Pair creation of bosons on a graph of six sites and seven bonds

The a are boson annihilation operators. Enclose the lowest eigenvalue E₀ of
  (a) H = 6a₁†a₁ + 6a₂†a₂ + 8a₃†a₃ + 8a₄†a₄ + 6a₅†a₅ + 6a₆†a₆ + (2a₁a₂ + a₂a₃ + a₂a₄ + a₃a₄ + a₃a₅ + a₄a₅ + 2a₅a₆ + h.c.)
  (b) H = 4a₁†a₁ + 4a₂†a₂ + 4a₃†a₃ + 4a₄†a₄ + 4a₅†a₅ + 4a₆†a₆ + (a₁a₂ + a₂a₃ + a₂a₄ + a₃a₄ + a₃a₅ + a₄a₅ + a₅a₆ + h.c.)
  (c) H = 11a₁†a₁ + 11a₂†a₂ + 11a₃†a₃ + 11a₄†a₄ + 11a₅†a₅ + 11a₆†a₆ + (3a₁a₂ + 3a₂a₃ + 3a₂a₄ + 3a₃a₄ + 3a₃a₅ + 3a₄a₅ + 3a₅a₆ + h.c.)

Bounds are rounded outwards (lower ones down, upper ones up). Percentages come from the rounded numbers as printed.

(a) Write |A|² for A†A, and share each pair term between the squares of its two sites:
  |5a₁ + a₂†|² = 1 + 25a₁†a₁ + a₂†a₂ + (5a₁a₂ + h.c.)
  |2a₁† + 10a₂ + a₃† + a₄†|² = 6 + 4a₁†a₁ + 100a₂†a₂ + a₃†a₃ + a₄†a₄ + (20a₁a₂ + 2a₃†a₁ + 2a₄†a₁ + 10a₂a₃ + 10a₂a₄ + a₄†a₃ + h.c.)
  |a₂† + 14a₃ + a₄† + a₅†|² = 3 + a₂†a₂ + 196a₃†a₃ + a₄†a₄ + a₅†a₅ + (14a₂a₃ + a₄†a₂ + a₅†a₂ + 14a₃a₄ + 14a₃a₅ + a₅†a₄ + h.c.)
  |a₂† + a₃† + 14a₄ + a₅†|² = 3 + a₂†a₂ + a₃†a₃ + 196a₄†a₄ + a₅†a₅ + (a₃†a₂ + 14a₂a₄ + a₅†a₂ + 14a₃a₄ + a₅†a₃ + 14a₄a₅ + h.c.)
  |a₃† + a₄† + 10a₅ + 2a₆†|² = 6 + a₃†a₃ + a₄†a₄ + 100a₅†a₅ + 4a₆†a₆ + (a₄†a₃ + 10a₃a₅ + 2a₆†a₃ + 10a₄a₅ + 2a₆†a₄ + 20a₅a₆ + h.c.)
  |a₅† + 5a₆|² = 1 + a₅†a₅ + 25a₆†a₆ + (5a₅a₆ + h.c.)
Subtracting these from H with weights 1/5, 1/20, 1/28, 1/28, 1/20, 1/5 leaves R, where
  140R = −170 + 112a₁†a₁ + 102a₂†a₂ + 121a₃†a₃ + 121a₄†a₄ + 102a₅†a₅ + 112a₆†a₆ − (14a₃†a₁ + 14a₄†a₁ + 5a₃†a₂ + 5a₄†a₂ + 10a₅†a₂ + 14a₄†a₃ + 5a₅†a₃ + 14a₆†a₃ + 5a₅†a₄ + 14a₆†a₄ + h.c.).
Its quadratic part is diagonally dominant, hence nonnegative, so E₀ ≥ −17/14 ≥ −1.2143.

For an upper bound, take (14 − 2a₁†a₂† − a₂†a₃† − a₂†a₄† − a₃†a₄† − a₃†a₅† − a₄†a₅† − 2a₅†a₆†)|0⟩. With amplitudes v₀ and vᵢⱼ, pair couplings g and frequencies ω, the energy is 2v₀Σ gᵢⱼvᵢⱼ + Σ (ωᵢ + ωⱼ)vᵢⱼ² over the squared norm. So ⟨H⟩ = [28·(−13) + 12·4 + 14 + 14 + 16 + 14 + 14 + 12·4]/209 = −196/209 ≤ −0.9377.

Hence −1.2143 ≤ E₀ ≤ −0.9377, a gap of 29% of the trial energy's depth below the vacuum (at 0). Numerically (uncertified) E₀ ≈ −1.0610, so the lower bound has 55% of the slack.

(b) Take
  |6a₁ + a₂†|² = 1 + 36a₁†a₁ + a₂†a₂ + (6a₁a₂ + h.c.)
  |a₁† + 6a₂ + a₃† + a₄†|² = 3 + a₁†a₁ + 36a₂†a₂ + a₃†a₃ + a₄†a₄ + (6a₁a₂ + a₃†a₁ + a₄†a₁ + 6a₂a₃ + 6a₂a₄ + a₄†a₃ + h.c.)
  |a₂† + 6a₃ + a₄† + a₅†|² = 3 + a₂†a₂ + 36a₃†a₃ + a₄†a₄ + a₅†a₅ + (6a₂a₃ + a₄†a₂ + a₅†a₂ + 6a₃a₄ + 6a₃a₅ + a₅†a₄ + h.c.)
  |a₂† + a₃† + 6a₄ + a₅†|² = 3 + a₂†a₂ + a₃†a₃ + 36a₄†a₄ + a₅†a₅ + (a₃†a₂ + 6a₂a₄ + a₅†a₂ + 6a₃a₄ + a₅†a₃ + 6a₄a₅ + h.c.)
  |a₃† + a₄† + 6a₅ + a₆†|² = 3 + a₃†a₃ + a₄†a₄ + 36a₅†a₅ + a₆†a₆ + (a₄†a₃ + 6a₃a₅ + a₆†a₃ + 6a₄a₅ + a₆†a₄ + 6a₅a₆ + h.c.)
  |a₅† + 6a₆|² = 1 + a₅†a₅ + 36a₆†a₆ + (6a₅a₆ + h.c.)
Subtracting these from H with weights 1/12, 1/12, 1/12, 1/12, 1/12, 1/12 leaves R, where
  12R = −14 + 11a₁†a₁ + 9a₂†a₂ + 9a₃†a₃ + 9a₄†a₄ + 9a₅†a₅ + 11a₆†a₆ − (a₃†a₁ + a₄†a₁ + a₃†a₂ + a₄†a₂ + 2a₅†a₂ + 2a₄†a₃ + a₅†a₃ + a₆†a₃ + a₅†a₄ + a₆†a₄ + h.c.).
Its quadratic part is diagonally dominant, hence nonnegative, so E₀ ≥ −7/6 ≥ −1.1667.

For an upper bound, take (9 − a₁†a₂† − a₂†a₃† − a₂†a₄† − a₃†a₄† − a₃†a₅† − a₄†a₅† − a₅†a₆†)|0⟩. So ⟨H⟩ = [18·(−7) + 8 + 8 + 8 + 8 + 8 + 8 + 8]/88 = −35/44 ≤ −0.7954.

Hence −1.1667 ≤ E₀ ≤ −0.7954, a gap of 47% of the trial energy's depth below the vacuum (at 0). Numerically E₀ ≈ −0.9624, so the lower bound has 55% of the slack.

(c) Take
  |20a₁ + 3a₂†|² = 9 + 400a₁†a₁ + 9a₂†a₂ + (60a₁a₂ + h.c.)
  |a₁† + 6a₂ + a₃† + a₄†|² = 3 + a₁†a₁ + 36a₂†a₂ + a₃†a₃ + a₄†a₄ + (6a₁a₂ + a₃†a₁ + a₄†a₁ + 6a₂a₃ + 6a₂a₄ + a₄†a₃ + h.c.)
  |a₂† + 6a₃ + a₄† + a₅†|² = 3 + a₂†a₂ + 36a₃†a₃ + a₄†a₄ + a₅†a₅ + (6a₂a₃ + a₄†a₂ + a₅†a₂ + 6a₃a₄ + 6a₃a₅ + a₅†a₄ + h.c.)
  |a₂† + a₃† + 6a₄ + a₅†|² = 3 + a₂†a₂ + a₃†a₃ + 36a₄†a₄ + a₅†a₅ + (a₃†a₂ + 6a₂a₄ + a₅†a₂ + 6a₃a₄ + a₅†a₃ + 6a₄a₅ + h.c.)
  |a₃† + a₄† + 6a₅ + a₆†|² = 3 + a₃†a₃ + a₄†a₄ + 36a₅†a₅ + a₆†a₆ + (a₄†a₃ + 6a₃a₅ + a₆†a₃ + 6a₄a₅ + a₆†a₄ + 6a₅a₆ + h.c.)
  |3a₅† + 20a₆|² = 9 + 9a₅†a₅ + 400a₆†a₆ + (60a₅a₆ + h.c.)
Subtracting these from H with weights 1/40, 1/4, 1/4, 1/4, 1/4, 1/40 leaves R, where
  40R = −138 + 30a₁†a₁ + 51a₂†a₂ + 50a₃†a₃ + 50a₄†a₄ + 51a₅†a₅ + 30a₆†a₆ − (10a₃†a₁ + 10a₄†a₁ + 10a₃†a₂ + 10a₄†a₂ + 20a₅†a₂ + 20a₄†a₃ + 10a₅†a₃ + 10a₆†a₃ + 10a₅†a₄ + 10a₆†a₄ + h.c.).
The quadratic part of 40R is (10/3)|3a₁ − a₃ − a₄|² + (10/3)|−a₃ − a₄ + 3a₆|² + (10/39)|−3a₂ + 13a₃ − 8a₄ − 3a₅|² + (14/13)|−3a₂ + 5a₄ − 3a₅|² + (1/39)|39a₂ − 32a₅|² + (497/39)|a₅|², so E₀ ≥ −3.45.

For an upper bound, take (8 − a₁†a₂† − a₂†a₃† − a₂†a₄† − a₃†a₄† − a₃†a₅† − a₄†a₅† − a₅†a₆†)|0⟩. So ⟨H⟩ = [16·(−21) + 22 + 22 + 22 + 22 + 22 + 22 + 22]/71 = −182/71 ≤ −2.5633.

Hence −3.45 ≤ E₀ ≤ −2.5633, a gap of 35% of the trial energy's depth below the vacuum (at 0). Numerically E₀ ≈ −3.2261, so the upper bound has 75% of the slack.